Stability against breakup of charges (+3, +3, −2, −4) of masses (1, 1, 1, 1) in a plane

Four point charges move in a continuous plane, with H = Σ pᵢ²/2mᵢ + Σᵢ<ⱼ qᵢqⱼ/rᵢⱼ and ħ = 1. Particles 1 to 4 have charges +3, +3, −2, −4 and masses 1, 1, 1, 1. E is the bottom of the spectrum, at zero total momentum, with identical particles symmetric in space. Labels such as 13 name groups of particles. Is there a bound state, and by how much?

All bounds are rounded outwards (lower ones down, upper ones up). Percentages come from the printed numbers and, except the first trial function's, are rounded down.

By the HVZ theorem the continuum starts at the lowest breakup into two fragments. A trial energy proves binding only against lower bounds on those. A fragment with no attraction counts as 0, and a pair with attraction −g/r and ν = 1/mᵢ + 1/mⱼ has −2g²/ν. Triples are bounded below by a verified local energy (Barta) or by their pairs. Upper bounds come from Gaussians or from their own breakups. Rounded outwards:
13, 23: g = 6, ν = 2, energy −36
14, 24: g = 12, ν = 2, energy −144
123: [−36.069, −36.000], not shown to be below its pair 13
124: [−187.258, −185.998], at least 29% below its pair 14
134, 234: [−144.221, −144.000], not shown to be below its pair 14

The breakups, up to symmetry, are:
fragments | their charges | energy
124 + 3 | +2, −2 | [−187.258, −185.998]
13 + 24 | +1, −1 | −180
134 + 2 | −3, +3 | [−144.221, −144.000]
123 + 4 | +4, −4 | [−36.069, −36.000]
12 + 34 | +6, −6 | 0
The lowest is 124 + 3. If the lowest breakup has oppositely charged fragments, their 1/r tail binds them. Here every breakup is of that type. So the system is bound whatever a trial function gives.

A first trial function is exp(−Σ aᵢⱼrᵢⱼ²), with a₁₃ = a₂₃ = 4.5, a₁₄ = a₂₄ = 30 and the rest zero. Its kinetic energy is Σaν ≈ (2 × 4.5 × 2 + 2 × 30 × 2) ≈ 138.0. Each ⟨1/r⟩ is √(2π/Ω), where Ω is the pair's resistance in a network of conductances aᵢⱼ: Ω₁₂ = 0.05797, Ω₁₃ = Ω₂₃ = 0.1256, Ω₁₄ = Ω₂₄ = 0.03116, Ω₃₄ = 0.1278. The potential energy is 9 × 10.41 − 12 × 7.073 − 24 × 14.20 + 8 × 7.012 ≈ −275.9. The total, about −137.9, is 26% short of −187.258.

Sums of such Gaussians, symmetrized and with every aᵢⱼ locally optimized as a random search adds terms, under a growing cap on their widths, give in ball arithmetic the upper bounds U. Margins are relative, and rounded down.
Gaussians | U | margin below −187.258 | below −185.998 (no proof) | seconds
1 | −164.0 | −12.5% | −11.9% | 0.03
3 | −194.8 | 4.02% | 4.73% | 0.09
8 | −207.3 | 10.7% | 11.4% | 0.3
20 | −210.872 | 12.6% | 13.3% | 1.2
60 | −211.636 | 13.0% | 13.7% | 3.3
200 | −211.693 | 13.0% | 13.8% | 12

U first passes −187.258 with three Gaussians. The system is bound, by at least 24.4. A separate splitting of H into triples gives E ≥ −232.26, so the binding energy is at most 46.3.

In the last trial state (⟨1/r⟩ is rounded so as to raise the energy, and ⟨r⟩ is uncertified):
pairs | qᵢqⱼ | ⟨1/r⟩ | ⟨r⟩ | ⟨r⟩ of the pair alone
12 | +9 | 9.4340 | 0.166 | –
13, 23 | −6 | 9.5412 | 0.199 | 0.167
14, 24 | −12 | 18.836 | 0.116 | 0.0833
34 | +8 | 7.2856 | 0.214 | –